The magnetization curve of the spin-(1, ½) XX two-leg ladder

Each cell n ∈ ℤ has spins aₙ and bₙ of lengths 1 and ½ (ħ = 1), and

H = H₀ − h Sᶻ_total, with H₀ = Σₙ [aˣₙaˣₙ₊₁ + aʸₙaʸₙ₊₁ + bˣₙbˣₙ₊₁ + bʸₙbʸₙ₊₁ + aˣₙbˣₙ + aʸₙbʸₙ].

Bound M, the ground state's Sᶻ per cell, for h ≥ 0.

Bounds on energies, M and h are rounded outwards (lower ones down, upper ones up). Widths come from the printed bounds.

Let e(h) be the ground-state energy per cell. At h = 1.6, the translates of

K = 0.6 (aˣ₁aˣ₂ + aʸ₁aʸ₂) + 0.4 (aˣ₂aˣ₃ + aʸ₂aʸ₃) + bˣ₁bˣ₂ + bʸ₁bʸ₂ + 0.2 (aˣ₁bˣ₁ + aʸ₁bʸ₁) + 0.8 (aˣ₂bˣ₂ + aʸ₂bʸ₂) − 0.4 aᶻ₁ − 0.9 aᶻ₂ − 0.3 aᶻ₃ − 0.5 bᶻ₁ − 1.1 bᶻ₂

add up to H. The lowest sectors of K begin at −2.571 for total Sᶻ = 1 (22 states), −2.7331 for 2 (13), −2.695 for 3 (5) and −2.4 for 4 (1). So e(1.6) ≥ −2.734.

Below, L ≤ e comes in the same way from clusters of up to nine spins, with optimized weights. These are separate certificates, which are not printed, and L(1.6) = −2.673 improves on the bound from K. A matrix-product state with ⟨H₀⟩ ≤ ε and magnetization m (both rounded safely) gives e ≤ U = ε − hm, rounded up. Reversing all spins shows that M ≥ 0 for h > 0. A ground state at h is a trial state at h′, so (h′ − h)M ≤ U(h) − L(h′), and the best h′ on each side gives the last column. A cluster certificate proves M = 1.5 for h > 2.367.

h | ε | m | U | L | proved M
0 | −1.9154 | 0 | −1.9154 | −1.959 | within ±0.22
0.2 | −1.9043 | 0.1109 | −1.9264 | −1.965 | 0 to 0.32
0.4 | −1.8708 | 0.2227 | −1.9598 | −2.003 | 0.002 to 0.44
0.6 | −1.8142 | 0.3359 | −2.0157 | −2.053 | 0.12 to 0.54
0.8 | −1.7336 | 0.4509 | −2.0943 | −2.134 | 0.22 to 0.66
1 | −1.6283 | 0.5679 | −2.1962 | −2.23 | 0.35 to 0.77
1.2 | −1.4972 | 0.6871 | −2.3217 | −2.357 | 0.46 to 0.88
1.4 | −1.3394 | 0.8084 | −2.4711 | −2.501 | 0.60 to 1.00
1.6 | −1.1543 | 0.9318 | −2.6451 | −2.673 | 0.72 to 1.10
1.8 | −0.941 | 1.0573 | −2.8441 | −2.869 | 0.85 to 1.21
2 | −0.6982 | 1.185 | −3.0682 | −3.085 | 0.99 to 1.33
2.2 | −0.416 | 1.3193 | −3.3184 | −3.335 | 1.16 to 1.41
2.4 | 0 | 1.5 | −3.6 | −3.6 | 1.5

The trial magnetization rises at every step of this grid until it saturates.

At h = 1.2, the rows 0.8 and 1.6 give (−2.134 + 2.3217)/0.4 ≤ M ≤ (−2.3217 + 2.673)/0.4. That interval depends on the cluster (a run of sites in the order a₁, b₁, a₂, …) as follows. The row a₁…a₃ beats the −2.734 of K on the same cluster, because K has simple weights in place of the optimal ones.

best of up to three clusters of each length, by the sum of both L | L(0.8) | L(1.6) | M(1.2) | width, as a part of saturation | time
a₁…b₂ | −2.328 | −2.784 | 0 to 1.16 | 77% | 0.06 s
a₁…a₃ | −2.232 | −2.728 | 0.22 to 1.02 | 53% | 0.1 s
a₁…b₃ | −2.19 | −2.718 | 0.32 to 1.00 | 45% | 0.09 s
a₁…a₄ | −2.161 | −2.691 | 0.40 to 0.93 | 35% | 0.5 s
a₁…b₄ | −2.145 | −2.681 | 0.44 to 0.90 | 31% | 1 s
first table (up to 9 spins) | −2.134 | −2.673 | 0.46 to 0.88 | 28% | 5 s

The rounded table can't prove an exactly flat plateau, but it limits how wide one can be. A state of magnetization M has ⟨H₀⟩ ≥ L + hM for every row of the first table. To be a ground state it must lie at or below every trial energy, which is possible only between the fields listed here for chosen values of M.

M | ⟨H₀⟩ ≥ | lowest h | highest h
0 | −1.959 | 0 | (−1.8708 + 1.959)/0.2227 ≤ 0.40
1/2 | −1.73 | (−1.73 + 1.8142)/(0.5 − 0.3359) ≥ 0.51 | (−1.4972 + 1.73)/(0.6871 − 0.5) ≤ 1.25
1 | −1.069 | (−1.069 + 1.3394)/(1 − 0.8084) ≥ 1.41 | (−0.6982 + 1.069)/(1.185 − 1) ≤ 2.01